When does the well e^(−r) + 12r²e^(−4r) first bind in the s wave? Pointwise and averaged bounds

Take H = −∇² − g v(r) (ħ = 1, mass ½) in the continuum in three dimensions, with v(r) = e^(−r) + 12r²e^(−4r). Bound states with ℓ = 0 appear at g = g₁, g₂, …. Write the radial function at zero energy as f/r, and bound g₁ by iterating from f₀ = 1. Compare the start 1 − e^(−3r), and the case of v multiplied by e^(−r).

Bounds are rounded outwards (lower ones down, upper ones up), and Temple's parameter ρ is rounded down. Errors and gaps come from the printed numbers.

Let h = Gf be the bounded solution of −h″ = v f with h(0) = 0. G has a positive kernel and eigenvalues 1/gⱼ, so g₁ lies between the extremes of f/Gf for any positive f (Collatz–Wielandt). Put fₙ₊₁ = Gfₙ.

v f₀ = e^(−r) + 12r²e^(−4r)
f₁ = 41/32 − e^(−r) − (9/32 + 3r/4 + 3r²/4)e^(−4r)
f₀/f₁ has its minimum 1/(41/32) = 32/41 ≈ 0.78049 at r = ∞, and diverges at r = 0.
v f₁ = 41e^(−r)/32 − e^(−2r) + 123r²e^(−4r)/8 − (9/32 + 3r/4 + 51r²/4)e^(−5r) − (27r²/8 + 9r³ + 9r⁴)e^(−8r)
f₂ = 25196463/20480000 − 41e^(−r)/32 + e^(−2r)/4 − (369/1024 + 123r/128 + 123r²/128)e^(−4r) + (2913/20000 + 219r/500 + 51r²/100)e^(−5r) + (513/32768 + 189r/2048 + 243r²/1024 + 9r³/32 + 9r⁴/64)e^(−8r)
f₁/f₂ has its minimum (41/32)/(25196463/20480000) = 26240000/25196463 ≈ 1.0414 at r = ∞, and has its maximum, from the slopes, (11/8)/(480517/512000) = 704000/480517 ≈ 1.4651 at r = 0. Then f₃ and f₄ are found in the same way, but not written out.

G is symmetric, so aᵢ₊ⱼ = ∫₀^∞ v fᵢ fⱼ dr depends only on i + j, and each aₖ/aₖ₊₁ is a Rayleigh quotient above g₁.
a₀ = 1 + 3/8 = 11/8 = 1.375
a₁ = 41/32 − 1/2 + 123/256 − 9/160 − 3/100 − 51/250 − 27/2048 − 27/2048 − 27/4096 = 480517/512000 ≈ 0.9385098, a₀/a₁ = 704000/480517 ≈ 1.465089
a₂ ≈ 0.8061109, a₁/a₂ ≈ 1.164244
a₃ ≈ 0.7095549, a₂/a₃ ≈ 1.136080
a₄ ≈ 0.6270907, a₃/a₄ ≈ 1.131503

Temple's inequality needs a number ρ ≤ g₂. Here Tr G = ∫ r v dr = 41/32 = 1.28125, so g₁ ≤ a₁/a₂ ≤ 1.165 gives g₂ ≥ 1/(41/32 − 1/1.165) ≥ 2.36. With ρ = 2.36, g₁ ≥ (ρaₖ₊₁ − aₖ)/(ρaₖ₊₂ − aₖ₊₁) if the numerator is positive, and k = 0 gives about 0.839883/0.963912. The row for fₙ gives the extremes of fₙ₋₁/fₙ, and then Temple's lower and Rayleigh's upper bound from the unrounded moments up to a₂ₙ, each pair with its relative gap.

iterate | least ratio | greatest | gap/g₁ | Temple | Rayleigh | gap/g₁
f₁ | 0.78 | none | open | 0.87 | 1.165 | 26%
f₂ | 1.041 | 1.47 | 38% | 1.1272 | 1.1316 | 0.39%
f₃ | 1.110 | 1.165 | 4.9% | 1.13036 | 1.130509 | 0.013%
f₄ | 1.1263 | 1.1361 | 0.87% | 1.1304664 | 1.1304719 | 0.00049%

A validated node count gives 1.13047045 < g₁ < 1.13047046, and g₂ ≈ 5.837. Measured from the middle of that interval, the last step divided the least ratio's error by 4.9 and Rayleigh's by 27. Knowing g₂ ≥ 5.83 would raise Temple's bound at f₂ to 1.130400, and cut its error from 0.29% to 0.0062%.

Starting instead from f₀ = 1 − e^(−3r):
v f₀ = e^(−r) − (1 − 12r²)e^(−4r) − 12r²e^(−7r)
f₁ = 91335/76832 − e^(−r) − (7/32 + 3r/4 + 3r²/4)e^(−4r) + (72/2401 + 48r/343 + 12r²/49)e^(−7r)
f₀/f₁ has its minimum 1/(91335/76832) = 76832/91335 ≈ 0.84121 at r = ∞, and has its maximum, from the slopes, 3/(2895/2744) = 2744/965 ≈ 2.8435 at r = 0. Then f₂ is found in the same way, but not written out.
a₀ = 1 − 1/2 + 3/8 + 1/7 − 48/343 + 3/125 = 309357/343000 ≈ 0.9019155
a₁ ≈ 0.7478930, a₀/a₁ ≈ 1.205942
a₂ ≈ 0.6539866, a₁/a₂ ≈ 1.143591
So a₁/a₂ gives g₁ ≤ 1.144, an error of 1.2% instead of 3.1%, and f₁/f₂ lies between 1.063 and 1.27, a gap of 18% instead of 38%.

For v multiplied by e^(−r), from f₀ = 1:
v f₀ = e^(−2r) + 12r²e^(−5r)
f₁ = 913/2500 − e^(−2r)/4 − (72/625 + 48r/125 + 12r²/25)e^(−5r)
f₀/f₁ has its minimum 1/(913/2500) = 2500/913 ≈ 2.7382 at r = ∞, and diverges at r = 0. Then f₂ is found in the same way, but not written out.
a₀ = 1/2 + 24/125 = 173/250 = 0.692
a₁ ≈ 0.13872098, a₀/a₁ ≈ 4.988431
a₂ ≈ 0.035200771, a₁/a₂ ≈ 3.940851
a₃ ≈ 0.0091308358, a₂/a₃ ≈ 3.855153
a₄ ≈ 0.0023760296, a₃/a₄ ≈ 3.842896
Tr G = 913/2500 = 0.3652 and g₁ ≤ a₁/a₂ ≤ 3.941 allow ρ = 8.97. Temple's quotient at f₂ is about 0.0467028/0.0121821, so the moments give 3.8337 ≤ g₁ ≤ 3.8429, while f₁/f₂ lies between 3.58 and 4.99. These gaps are 0.24% and 37% of the node count's g₁ ≈ 3.841.